From DQG towards DQG+T1+T2, one inequality at a time: H₃SiNH₂, (6e, 6o)

The model geometry is Cs, with these bond lengths in Å: Si–N 1.73; N–H1, N–H2 1.01; Si–H3, Si–H4 1.49; Si–H5 1.50. Angles: H5–Si–N 116°, H3–Si–N 108°, H1–N–Si 121°. Dihedrals: H5–Si–N–H1 75°, H3–Si–N–H1 −45°, H4–Si–N–H1 −165°. H is the Coulomb Hamiltonian of 6 electrons in the 6 natural orbitals of a ¹A′ CASSCF/def2-SVP solution, with 10 inner orbitals (8 a′, 2 a″) kept full. This finite model is defined by its integrals in double precision, and its lower bounds say nothing about the continuum.

Orbitals (Cs labels; main atomic weights):
1 (a′): σ(N–H); N 2p 40%, H1/H2 1s 36%
2 (a′): σ(Si–H5); H5 1s 56%, Si 3p 27%
3 (a″): σ(N–H); N 2p 60%, H1/H2 1s 38%
4 (a′): σ*(N–H, Si–H); H1/H2 1s 30%, H5 1s 20%, Si 3p 16%
5 (a′): σ*(N–H, Si–H); H1/H2 1s 26%, H5 1s 20%, Si 3s 13%
6 (a″): σ*(N–H); H1/H2 1s 58%, N 2p 36%

The determinant Φ with occupations |222000⟩ lies at −346.1733 hartree. E is H's lowest singlet eigenvalue, in millihartree (mEh) from there, and −E will be called the correlation energy. Starting from the DQG lower bound, how much does each short violated inequality of type T1 or T2 buy?

Energy bounds are rounded outwards (lower ones down, upper ones up). The gaps and percentages that follow come from the printed numbers.

⟨H⟩ is linear in the one- and two-electron density matrices (the moments), so its minimum under conditions that every state obeys is a lower bound, here certified in interval arithmetic. The minimizing moments are called the optimum. With annihilators a, occupations n = a†a and their total N, ⟨B†B⟩ ≥ 0 for any linear combination B of monomials aa (D), a†a† (Q) or a†a (G). For aaa (T1) or a†aa (T2), the three-electron terms cancel in ⟨B†B + BB†⟩ ≥ 0. The moments are spin-invariant, and obey the sum rules ⟨X(N − 6)⟩ = ⟨XS_z⟩ = 0 for X = 1 or a†a.

Full CI (95 ¹A′ functions) gives a state Ψ with the leading weights |222000⟩ 0.973, |220002⟩ 0.0045, |202110⟩ 0.0042, |121101⟩ 0.0040, |121011⟩ 0.0035, |202020⟩ 0.0024 and occupations 1.983, 1.982, 1.981, 0.019, 0.018, 0.018. Ψ proves E ≤ −53.3928 and is numerically exact, so a lower bound's gap to that is its own slack. DQG gives E ≥ −54.515, a gap of 2.1% of the correlation energy, and DQG+T1+T2 gives E ≥ −53.4154 (0.042%, in 0.6 s). Each step below finds a few monomials that expose a violation in the last optimum, imposes the condition on all their combinations (a small block of its matrix), and minimizes again. Progress is given as a share of the way from DQG to DQG+T1+T2. Moments are uncertified, and those of the DQG optimum include the occupations 1.982, 1.981, 1.981, 0.019, 0.018, 0.019.

Step 1. The optimum violates T2 on orbitals 2 [σ(Si–H5)], 3 [σ(N–H)] and 6 [σ*(N–H)]. Take B₁ = a†₂↓a₆↓a₆↑ and B₂ = a†₂↓a₃↓a₃↑ (braces are anticommutators).
rounded mean of | Ψ | DQG
{B₁†, B₁} = (1−n₂↓)n₆↑n₆↓ + n₂↓(1−n₆↑)(1−n₆↓) = n₂↓ − n₂↓n₆↑ − n₂↓n₆↓ + n₆↑n₆↓ | 0.978 | 0.990
{B₂†, B₂} = (1−n₂↓)n₃↑n₃↓ + n₂↓(1−n₃↑)(1−n₃↓) | 0.015 | 0.001
{B₁†, B₂} = [(1−n₂↓) + n₂↓]a†₆↑a†₆↓a₃↓a₃↑ = a†₆↑a†₆↓a₃↓a₃↑ | −0.067 | −0.072
In the last column the cross term's size exceeds the Cauchy–Schwarz limit √(0.990×0.001) = 0.031. For B = B₁ + 9B₂, ⟨B†B + BB†⟩ = 0.990 + 81×0.001 − 18×0.072 = −0.225, against 0.987 in Ψ. Then E ≥ −54.515, with no visible gain.

Step 2. The optimum violates T2 on orbitals 1, 3 [σ(N–H)] and 6 [σ*(N–H)]. Take B₁ = a†₃↓a₆↑a₁↑ and B₂ = a†₁↓a₆↑a₃↑.
rounded mean of | Ψ | after step 1
{B₁†, B₁} = n₁↑(1−n₃↓)n₆↑ + (1−n₁↑)n₃↓(1−n₆↑) = n₃↓ − n₁↑n₃↓ + n₁↑n₆↑ − n₃↓n₆↑ | 0.0088 | 0.0095
{B₂†, B₂} = (1−n₁↓)n₃↑n₆↑ + n₁↓(1−n₃↑)(1−n₆↑) | 0.0016 | −0.0001
{B₁†, B₂} = −[n₆↑ + (1−n₆↑)]a†₁↑a†₁↓a₃↓a₃↑ = −a†₁↑a†₁↓a₃↓a₃↑ | −0.0035 | −0.0037
The last column's −0.0001 for B₂ is already impossible, and the cross term makes it worse. For B = B₁ + 2B₂, ⟨B†B + BB†⟩ = 0.0095 − 4×0.0001 − 4×0.0037 = −0.0057, against 0.0012 in Ψ. Then E ≥ −54.463, up by 0.052, and 4.7% of the way.

Step 3. The optimum violates T2 on orbitals 1 [σ(N–H)], 2 [σ(Si–H5)] and 3 [σ(N–H)]. Take B₁ = a†₂↓a₃↑a₁↑ and B₂ = a†₁↓a₃↑a₁↑.
rounded mean of | Ψ | after step 2
{B₁†, B₁} = n₁↑(1−n₂↓)n₃↑ + (1−n₁↑)n₂↓(1−n₃↑) = n₂↓ − n₁↑n₂↓ + n₁↑n₃↑ − n₂↓n₃↑ | 0.0091 | 0.0009
{B₂†, B₂} = n₁↑(1−n₁↓)n₃↑ + (1−n₁↑)n₁↓(1−n₃↑) | 0.0010 | 0.0000
{B₁†, B₂} = −[n₁↑n₃↑ − (1−n₁↑)(1−n₃↑)]a†₁↓a₂↓ = (1 − n₁↑ − n₃↑)a†₁↓a₂↓ | 0.0012 | −0.0013
In the last column B₂ has a mean square of about zero, which by Cauchy–Schwarz leaves no room for such a cross term. For B = B₁ + B₂, ⟨B†B + BB†⟩ = 0.0009 + 0.0000 − 2×0.0013 = −0.0017, against 0.0125 in Ψ. Then E ≥ −54.462, up by 0.001, and 4.8% of the way.

Step 4. The optimum violates T2 on orbitals 1 [σ(N–H)], 2 [σ(Si–H5)], 3 [σ(N–H)] and 6 [σ*(N–H)]. Take B₁ = a†₃↓a₆↑a₁↑, B₂ = a†₁↓a₆↑a₃↑ and B₃ = a†₂↓a₆↑a₃↑.
rounded mean of | Ψ | after step 3
{B₁†, B₁} = n₁↑(1−n₃↓)n₆↑ + (1−n₁↑)n₃↓(1−n₆↑) = n₃↓ − n₁↑n₃↓ + n₁↑n₆↑ − n₃↓n₆↑ | 0.0088 | 0.0095
{B₂†, B₂} = (1−n₁↓)n₃↑n₆↑ + n₁↓(1−n₃↑)(1−n₆↑) | 0.0016 | 0.0011
{B₃†, B₃} = (1−n₂↓)n₃↑n₆↑ + n₂↓(1−n₃↑)(1−n₆↑) | 0.0021 | 0.0007
{B₁†, B₂} = −[n₆↑ + (1−n₆↑)]a†₁↑a†₁↓a₃↓a₃↑ = −a†₁↑a†₁↓a₃↓a₃↑ | −0.0035 | −0.0033
{B₁†, B₃} = −[n₆↑ + (1−n₆↑)]a†₁↑a†₂↓a₃↓a₃↑ = −a†₁↑a†₂↓a₃↓a₃↑ | 0.0005 | 0.0015
{B₂†, B₃} = −[n₃↑n₆↑ − (1−n₃↑)(1−n₆↑)]a†₂↓a₁↓ = (1 − n₃↑ − n₆↑)a†₂↓a₁↓ | 0.0001 | 0.0010
For B = B₁ + 2B₂ − 2B₃, the last column gives ⟨B†B + BB†⟩ = 0.0095 + 4×0.0011 + 4×0.0007 − 4×0.0033 − 4×0.0015 − 8×0.0010 = −0.0105, against 0.0068 in Ψ. Then E ≥ −54.430, up by 0.032, and 7.7% of the way.

Step 5. The optimum violates T1 on orbitals 2 [σ(Si–H5)] and 4, 5 [σ*(N–H, Si–H)]. Take B₁ = a₅↓a₅↑a₄↑, B₂ = a₅↑a₄↓a₄↑ and B₃ = a₄↑a₂↓a₂↑.
rounded mean of | Ψ | after step 4
{B₁†, B₁} = n₄↑n₅↑n₅↓ + (1−n₄↑)(1−n₅↑)(1−n₅↓) = 1 − n₄↑ − n₅↑ − n₅↓ + n₄↑n₅↑ + n₄↑n₅↓ + n₅↑n₅↓ | 0.9799 | 0.9948
{B₂†, B₂} = n₄↑n₄↓n₅↑ + (1−n₄↑)(1−n₄↓)(1−n₅↑) | 0.9796 | 0.9945
{B₃†, B₃} = n₂↑n₂↓n₄↑ + (1−n₂↑)(1−n₂↓)(1−n₄↑) | 0.0092 | 0.0019
{B₁†, B₂} = −[n₄↑n₅↑ − (1−n₄↑)(1−n₅↑)]a†₅↓a₄↓ = (1 − n₄↑ − n₅↑)a†₅↓a₄↓ | −0.0019 | −0.0011
{B₁†, B₃} = [n₄↑ + (1−n₄↑)]a†₅↑a†₅↓a₂↓a₂↑ = a†₅↑a†₅↓a₂↓a₂↑ | −0.0488 | −0.0492
{B₂†, B₃} = [n₄↑ + (1−n₄↑)]a†₄↓a†₅↑a₂↓a₂↑ = a†₄↓a†₅↑a₂↓a₂↑ | 0.0459 | 0.0453
For B = B₁ − B₂ + 15B₃, the last column gives ⟨B†B + BB†⟩ = 0.9948 + 0.9945 + 225×0.0019 + 2×0.0011 − 30×0.0492 − 30×0.0453 = −0.4160, against 1.1923 in Ψ. Then E ≥ −54.428, up by 0.002, and 7.9% of the way.

Step 6. The optimum violates T1 on orbitals 3 [σ(N–H)], 5 [σ*(N–H, Si–H)] and 6 [σ*(N–H)]. Take B₁ = a₆↑a₅↑a₃↓ and B₂ = a₆↑a₅↓a₃↑.
rounded mean of | Ψ | after step 5
{B₁†, B₁} = n₃↓n₅↑n₆↑ + (1−n₃↓)(1−n₅↑)(1−n₆↑) = 1 − n₃↓ − n₅↑ − n₆↑ + n₃↓n₅↑ + n₃↓n₆↑ + n₅↑n₆↑ | 0.0025 | 0.0003
{B₂†, B₂} = n₃↑n₅↓n₆↑ + (1−n₃↑)(1−n₅↓)(1−n₆↑) | 0.0020 | 0.0001
{B₁†, B₂} = [n₆↑ + (1−n₆↑)]a†₃↓a†₅↑a₅↓a₃↑ = a†₃↓a†₅↑a₅↓a₃↑ | 0.0006 | 0.0008
In the last column the cross term's size exceeds the Cauchy–Schwarz limit √(0.0003×0.0001) = 0.0002. For B = B₁ − B₂, ⟨B†B + BB†⟩ = 0.0003 + 0.0001 − 2×0.0008 = −0.0012, against 0.0033 in Ψ. Then E ≥ −54.427, up by 0.001, and 8.0% of the way.

Step 7. The optimum violates T2 on orbitals 1 [σ(N–H)], 2 [σ(Si–H5)], 3 [σ(N–H)] and 6 [σ*(N–H)]. Take B₁ = a†₂↓a₆↑a₃↑ and B₂ = a†₃↓a₃↑a₁↑.
rounded mean of | Ψ | after step 6
{B₁†, B₁} = (1−n₂↓)n₃↑n₆↑ + n₂↓(1−n₃↑)(1−n₆↑) = n₂↓ − n₂↓n₃↑ − n₂↓n₆↑ + n₃↑n₆↑ | 0.0021 | 0.0001
{B₂†, B₂} = n₁↑n₃↑(1−n₃↓) + (1−n₁↑)(1−n₃↑)n₃↓ | 0.0008 | 0.0001
{B₁†, B₂} = −[n₃↑ + (1−n₃↑)]a†₃↓a†₆↑a₂↓a₁↑ = −a†₃↓a†₆↑a₂↓a₁↑ | 0.0000 | 0.0008
In the last column the cross term's size exceeds the Cauchy–Schwarz limit √(0.0001×0.0001) = 0.0001. For B = B₁ − B₂, ⟨B†B + BB†⟩ = 0.0001 + 0.0001 − 2×0.0008 = −0.0014, against 0.0029 in Ψ. Then E ≥ −54.426, up by 0.001, and 8.1% of the way.

Step 8. The optimum violates T2 on orbitals 1, 3 [σ(N–H)] and 6 [σ*(N–H)]. Take B₁ = a†₆↓a₆↑a₃↑ and B₂ = a†₁↓a₃↑a₁↑.
rounded mean of | Ψ | after step 7
{B₁†, B₁} = n₃↑n₆↑(1−n₆↓) + (1−n₃↑)(1−n₆↑)n₆↓ = n₆↓ + n₃↑n₆↑ − n₃↑n₆↓ − n₆↑n₆↓ | 0.00195 | 0.00137
{B₂†, B₂} = n₁↑(1−n₁↓)n₃↑ + (1−n₁↑)n₁↓(1−n₃↑) | 0.00103 | 0.00015
{B₁†, B₂} = −[n₃↑ + (1−n₃↑)]a†₁↓a†₆↑a₆↓a₁↑ = −a†₁↓a†₆↑a₆↓a₁↑ | −0.00117 | −0.00111
In the last column the cross term's size exceeds the Cauchy–Schwarz limit √(0.00137×0.00015) = 0.00045. For B = B₁ + B₂, ⟨B†B + BB†⟩ = 0.00137 + 0.00015 − 2×0.00111 = −0.00070, against 0.00064 in Ψ. Then E ≥ −54.410, up by 0.016, and 9.5% of the way.

Some later steps, taken in the same way:
step | type | the block's lowest eigenvalue | E ≥ | of the way | gap over −E
10 | T2 | −0.00063 | −54.377 | 13% | 1.8%
15 | T1 | −0.00039 | −54.181 | 30% | 1.5%
20 | T2 | −0.00046 | −54.134 | 35% | 1.4%
30 | T2 | −0.00025 | −53.965 | 50% | 1.1%
40 | T1 | −0.000057 | −53.868 | 59% | 0.89%

At step 10, withdrawing the block of step 1, 2, 3, 4, 5, 6, 7 or 8 would cost under 0.001, under 0.001, under 0.001, 0.031, under 0.001, under 0.001, under 0.001 or 0.012 mEh. After step 40, the whole matrices still have an eigenvalue of −0.00054 in T1 and −0.0016 in T2.